Weighted clusters for the spin-1/2 Heisenberg model on the J₁–J₂ square lattice, J = (1, 0.4)

Spins 1/2 sit on the infinite J₁–J₂ square lattice. Its 2D cell has one site (A), and A(1,0) is A shifted by (1,0) cells. Each cell's four bonds form two symmetry classes:
class 1, J₁ = 1: A–A(1,0), A–A(0,1) (first neighbours, making a connected net)
class 2, J₂ = 0.4: A–A(1,1), A–A(1,−1) (second neighbours, making separate nets)
H = Σ J Sᵢ·Sⱼ counts each bond once, with ħ = 1. Bound the ground-state energy per site, e.

Bounds are rounded outwards (lower ones down, upper ones up), and a tiny safety margin can shift even round values. Unless stated otherwise, gaps and percentages come from the printed numbers.

Let c₁, c₂ be the means of ⟨S·S⟩ over each class. Then e = 2c₁ + 0.8 c₂. Adding angular momenta shows 4c₁ ≥ −3/2 on a four-arm star (A, A(1,0), A(−1,0), A(0,1), A(0,−1)) and 2c₁ + c₂ ≥ −3/4 on a triangle (A, A(1,0), A(0,−1)). Multiplying by 0.1 and 0.8 and summing gives e ≥ −0.7500.

Any state bounds e from above. These repeat a unit along the given cell vectors, perhaps with commuting or disjoint gates on top, so that interval arithmetic can evaluate them on the infinite lattice.
optimized unit | repeated by | e ≤
two unentangled spins | (1,1) (1,−1) | −0.3 + 10⁻⁶
two spins with 8 commuting gates exp(−iθSᶻSᶻ), one a bond, in local axes | (1,1) (1,−1) | −0.4726
one 16-site cluster | (4,0) (0,4) | −0.4883
one 16-site cluster joined by three 4-site gates | (4,0) (0,4) | −0.5131

For Anderson's cluster bound, spread one cell's total couplings, 2 for c₁ and 0.8 for c₂, over the matching terms in a cluster, to make an operator W. Averaged over its symmetry copies, ⟨W⟩ = e in the ground state, so e ≥ λ for its lowest eigenvalue λ. The weights can be tuned, and other terms added with weights that cancel over equivalent places, since neither changes that average. These are six of 50 clusters tried with tuned weights, each the best trade-off of bound and simplicity in its size range, except IV, picked as a weaker contrast:
I, A with four of its eight neighbours: A, A(1,0), A(−1,0), A(0,1), A(0,−1)
II, a class-1 bond with six of its ten neighbours: A, A(1,0), A(−1,0), A(2,0), A(0,1), A(0,−1), A(1,1), A(1,−1)
III, A with its eight neighbours and two further sites: A, A(−1,0), A(1,0), A(0,1), A(0,−1), A(−1,1), A(−1,−1), A(1,1), A(1,−1), A(0,2), A(0,−2)
IV, a class-2 square with eight of its 17 neighbours: A, A(1,1), A(2,0), A(1,−1), A(0,1), A(0,−1), A(2,1), A(2,−1), A(−1,0), A(3,0), A(1,2), A(1,−2)
V, A with its eight neighbours and four further sites: A, A(1,0), A(−1,0), A(0,1), A(0,−1), A(1,1), A(1,−1), A(−1,1), A(−1,−1), A(2,0), A(−2,0), A(0,2), A(0,−2)
VI, a class-1 bond with its ten neighbours and four further sites: A, A(1,0), A(−1,0), A(2,0), A(0,1), A(0,−1), A(1,1), A(1,−1), A(−1,1), A(−1,−1), A(2,1), A(2,−1), A(0,2), A(0,−2), A(1,2), A(1,−2)

The table has certified lower bounds on e, with the number of free weights in brackets. The gap is from a row's best bound to the best trial state's energy, relative to that energy's magnitude, 0.5131.
cluster | sites | bonds by class | equal weights | tuned weights | added pair terms | added four-site terms | gap | seconds
I | 5 | 4+4 | −0.7001 | none free | none free | none free | 36% | <0.1
II | 8 | 9+8 | −0.7079 | −0.5705 (4) | −0.5668 (6) | −0.5621 (25) | 9.5% | 0.4
III | 11 | 14+12 | −0.6232 | −0.5517 (6) | −0.5457 (12) | −0.5395 (115) | 5.1% | 15
IV | 12 | 12+12 | −0.6700 | −0.6620 (2) | −0.6354 (5) | −0.6146 (23) | 20% | 1
V | 13 | 16+16 | −0.5773 | −0.5458 (4) | −0.5408 (8) | −0.5375 (85) | 4.8% | 19
VI | 16 | 23+20 | −0.6281 | −0.5449 (11) | −0.5393 (27) | not run | 5.1% | 35
On V, tuned weights close 49% of the gap from −0.5773, added pair terms 7.8% and added four-site terms 5.1%. The 11 sites of III beat the 12 of IV by 0.0751.

Number the sites of V from 1 to 13. Each row's terms share its weight evenly.
for | terms | equal weight | mean in a ground state of that W | tuned weight
c₁ | 1–2, 1–3, 1–4, 1–5 | 0.5 | −0.275 | 1.059
c₁ | 2–6, 2–7, 3–8, 3–9, 4–6, 4–8, 5–7, 5–9 | 1 | −0.320 | 0.65
c₁ | 2–10, 3–11, 4–12, 5–13 | 0.5 | −0.167 | 0.291
c₂ | 1–6, 1–7, 1–8, 1–9 | 0.2 | 0.067 | 0.29
c₂ | 2–4, 2–5, 3–4, 3–5 | 0.2 | 0.080 | 0.342
c₂ | 6–10, 6–12, 7–10, 7–13, 8–11, 8–12, 9–11, 9–13 | 0.4 | −0.165 | 0.168
Equal weights let c₁ be −0.320 on 2–6 but −0.167 on the equivalent 2–10. Tuning gives these two terms the weights 0.081 and 0.073, and both means become −0.332 in a mixture of the tuned W's lowest states. For total Sᶻ = 1/2, 3/2, 5/2, 7/2, 9/2, W's lowest levels are −0.5457, −0.5457, −0.5457, −0.4159, −0.2692, and no other sector goes below the least of them. With these rounded weights, interval Cholesky factorization proves W ≥ −0.5458, so e ≥ −0.5458.

That optimum still tells apart operators that the lattice makes equivalent. Added terms equalize the sets (a) and (b) in turn, each the best of up to four tried, using three of the four further free weights.
set | added terms | mean just before its turn | weight
(a) | S·S on 1–10, 1–11, 1–12, 1–13 | 0.136 | −0.057
(a) | S·S on 2–3, 4–5 | 0.148 | −0.041
(a) | S·S on 6–7, 6–8, 7–9, 8–9 | 0.202 | 0.098
(b) | S·S on 6–9, 7–8 | 0.054 | −0.013
(b) | S·S on 10–12, 10–13, 11–12, 11–13 | 0.189 | 0.013
The six earlier weights are now 0.931, 0.761, 0.308, 0.329, 0.297, 0.174. With this rounding, W ≥ −0.5408, so e ≥ −0.5408, a gain of 0.005. With unrounded weights, the two steps bring 86% and 14% of the gain.

The best lower bound is the table's entry for V with added four-site terms, whose certificate isn't printed. So −0.5375 ≤ e ≤ −0.5131, which is 0.2131 to 0.2375 below the unentangled state's −0.3. Diagonalizing 18 sites with periods (3,3) (3,−3) gives an uncertified −0.5354.
uncertified mean | optimum of cluster V | best trial state | difference × coefficient in e
c₁ | −0.3296 | −0.3222 | 0.0148
c₂ | 0.1522 | 0.1642 | 0.0096
The last column adds up to 0.0244, which is cluster V's gap.

Retuning cluster V, without added terms, at other values of J₂ gives these bounds, beside its uncertified means:
J₂ | e ≥ | c₁ | c₂
−0.2 | −0.7887 | −0.35 | 0.22
0 | −0.7010 | −0.35 | 0.21
0.2 | −0.6179 | −0.35 | 0.20
0.6 | −0.5397 | −0.19 | −0.14
0.8 | −0.6478 | −0.07 | −0.32
1.2 | −0.9228 | −0.03 | −0.36
Used as a trial state at another J₂, the original ground state has energy e + (2c₂)(J₂ − 0.4), which can't be below that row's bound. Since e ≤ −0.5131, J₂ = 0.6 gives c₂ ≥ (−0.5397 + 0.5131)/0.4 ≥ −0.067 and J₂ = −0.2 gives c₂ ≤ (−0.7887 + 0.5131)/(−1.2) ≤ 0.230.